Building the Kantorovich potential of seven atoms on 13 sites of a square lattice

A finite lattice model has seven atoms, at most one per site. The sites are A (1,0), B (2,0), C (0,1), D (1,1), E (2,1), F (3,1), G (0,2), H (1,2), J (2,2), K (3,2), L (0,3), M (1,3), P (2,3):

    A B
  C D E F
  G H J K
  L M P

The soft-core pair energy 200/(1 + r⁶/27) is rounded to w = 193, 154, 59, 36, 10, 7, 5, 2 at squared distances r² = 1, 2, 4, 5, 8, 9, 10, 13. The mean occupations are ρ = A 0.4, B 0.8, C 0.2, D 0.4, E 0.8, F 0.8, G 0.2, H 0.4, J 0.8, K 0.8, L 0.2, M 0.4, P 0.8. A plan is a mixture of configurations (lists of occupied sites) with these means, and V is the least mean repulsion of any plan. No quantum state with these occupations has less.

The pair energies are
    B   C   D   E   F   G   H   J   K   L   M   P
A 193 154 193 154  36  36  59  36  10   5   7   5
B      36 154 193 154  10  36  59  36   2   5   7
C         193  59   7 193 154  36   5  59  36  10
D             193  59 154 193 154  36  36  59  36
E                 193  36 154 193 154  10  36  59
F                       5  36 154 193   2  10  36
G                         193  59   7 193 154  36
H                             193  59 154 193 154
J                                 193  36 154 193
K                                       5  36 154
L                                         193  59
M                                             193

Given any potential u on the sites, call a configuration's repulsion minus its sum of u its net energy. If c is the lowest of the 1716 net energies, averaging gives V ≥ c + Σ u_i ρ_i. Start from the Hartree potential Σ_{j≠i} w_ij ρ_j, rounded: u = A 490, B 524, C 388, D 760, E 869, F 643, G 414, H 784, J 875, K 644, L 297, M 527, P 535. The lowest is ADFHJKM, with c = 2063 − 490 − 760 − 643 − 784 − 875 − 644 − 527 = −2660, so V ≥ −2660 + 4516.2 = 1856.2.

If every lowest configuration has at most k atoms in a set S, but ρ(S) > k, raising u on S by δ gains δ(ρ(S) − k), until a fuller configuration ties. Each step scans many sets for an S with a large gain. It lists the configurations that are lowest, then one that ties with them soonest and its present net energy.
1. S = BDEGJKP has ρ = 4.6 but gets 3 from ADFHJKM. ADEFJLP has 4 there, at 1842 − 490 − 760 − 869 − 643 − 875 − 297 − 535 = −2627, so δ = 33. Now u = (490, 557, 388, 793, 902, 643, 447, 784, 908, 677, 297, 527, 568), c = −2759, V ≥ 1909.
2. S = BEF has ρ = 2.4 but gets at most 2 from ADEFJLP, ADFHJKM. BCEFJLP has 3 there, at 1557 − 557 − 388 − 902 − 643 − 908 − 297 − 568 = −2706, so δ = 53. Now u = (490, 610, 388, 793, 955, 696, 447, 784, 908, 677, 297, 527, 568), c = −2865, V ≥ 1930.2.
3. S = EHJKP has ρ = 3.6 but gets 3 from ADEFJLP, BCEFJLP. AEFGHKP has 4 there, at 1769 − 490 − 955 − 696 − 447 − 784 − 677 − 568 = −2848, so δ = 17. Now u = (490, 610, 388, 793, 972, 696, 447, 801, 925, 694, 297, 527, 585), c = −2916, V ≥ 1940.4.
4. S = ABCDEFHJKP has ρ = 6.2 but gets 6 from ADEFJLP, AEFGHKP, BCEFJLP. ADEFHKP has 7 there, at 2166 − 490 − 793 − 972 − 696 − 801 − 694 − 585 = −2865, so δ = 51. Now u = (541, 661, 439, 844, 1023, 747, 447, 852, 976, 745, 297, 527, 636), c = −3222, V ≥ 1950.6.
5. S = BFJKMP has ρ = 4.4 but gets at most 4 from ADEFHKP, ADEFJLP, AEFGHKP, BCEFJLP. ABFHJKM has 5 there, at 1852 − 541 − 661 − 747 − 852 − 976 − 745 − 527 = −3197, so δ = 25. Now u = (541, 686, 439, 844, 1023, 772, 447, 852, 1001, 770, 297, 552, 661), c = −3322, V ≥ 1960.6.
6. S = FJKP has ρ = 3.2 but gets 3 from ABFHJKM, BCEFJLP. BDFHJKP has 4 there, at 2289 − 686 − 844 − 772 − 852 − 1001 − 770 − 661 = −3297, so δ = 25. Now u = (541, 686, 439, 844, 1023, 797, 447, 852, 1026, 795, 297, 552, 686), c = −3397, V ≥ 1965.6.
7. S = EFJK has ρ = 3.2 but gets 3 from ABFHJKM, BCEFJLP, BDFHJKP. BCEFJKM has 4 there, at 1942 − 686 − 439 − 1023 − 797 − 1026 − 795 − 552 = −3376, so δ = 21. Now u = (541, 686, 439, 844, 1044, 818, 447, 852, 1047, 816, 297, 552, 686), c = −3460, V ≥ 1969.8.
8. S = MP has ρ = 1.2 but gets 1 from ABFHJKM, BCEFJKM, BCEFJLP, BDFHJKP. BDEFKMP has 2 there, at 1996 − 686 − 844 − 1044 − 818 − 816 − 552 − 686 = −3450, so δ = 10. Now u = (541, 686, 439, 844, 1044, 818, 447, 852, 1047, 816, 297, 562, 696), c = −3470, V ≥ 1971.8.
9. S = EGH has ρ = 1.4 but gets 1 from ABFHJKM, BCEFJKM, BCEFJLP, BDEFKMP, BDFHJKP. AEFGJKP has 2 there, at 1942 − 541 − 1044 − 818 − 447 − 1047 − 816 − 696 = −3467, so δ = 3. Now u = (541, 686, 439, 844, 1047, 818, 450, 855, 1047, 816, 297, 562, 696), c = −3473, V ≥ 1973.
10. S = ABDEJ has ρ = 3.2 but gets 3 from ABFHJKM, AEFGJKP, BCEFJKM, BCEFJLP, BDEFHKP, BDEFKMP, BDFHJKP. BDEJKLP has 4 there, at 1962 − 686 − 844 − 1047 − 1047 − 816 − 297 − 696 = −3471, so δ = 2. Now u = (543, 688, 439, 846, 1049, 818, 450, 855, 1049, 816, 297, 562, 696), c = −3479, V ≥ 1973.4.
11. S = EHJMP has ρ = 3.2 but gets 3 from ABFHJKM, AEFGJKP, BCEFJKM, BCEFJLP, BDEFHKP, BDEFKMP, BDEJKLP, BDFHJKP. BCEFHJP has 4 there, at 2116 − 688 − 439 − 1049 − 818 − 855 − 1049 − 696 = −3478, so δ = 1. Now u = (543, 688, 439, 846, 1050, 818, 450, 856, 1050, 816, 297, 563, 697), c = −3482, V ≥ 1973.6.

The lowest configurations can now be mixed into ρ, and such a plan attains the bound:
probability | configuration | repulsion | sum of u
0.2 | ABFHJKM | 1852 | 5334
0.2 | AEFGJKP | 1942 | 5424
0.2 | BCEFJMP | 1823 | 5305
0.2 | BDEFHKP | 2289 | 5771
0.2 | BDEJKLP | 1962 | 5444
Hence V = 0.2·1852 + 0.2·1942 + 0.2·1823 + 0.2·2289 + 0.2·1962 = 1973.6, which is 284.68 below the mean field, Σ_{i<j} w_ij ρ_i ρ_j = 2258.28. Relative to that 284.68, the gap was 41% initially, 12% after step 3, 2.8% after step 6, 0.21% after step 9 and 0.070% after step 10.

An error in the potential leaves the bound valid, at this price:
change | a lowest configuration | change in c | change in Σ u_i ρ_i | loss
u_B + 5 | ABFHJKM | −5 | 4 | 1
u_B − 5 | AEFGJKP | 0 | −4 | 4
u_J + 5 | ABFHJKM | −5 | 4 | 1
u_J − 5 | BDEFHKP | 0 | −4 | 4
u_A + 5 | ABFHJKM | −5 | 2 | 3
u_A − 5 | BCEFHJP | 0 | −2 | 2
u_M + 5 | ABFHJKM | −5 | 2 | 3
u_M − 5 | AEFGJKP | 0 | −2 | 2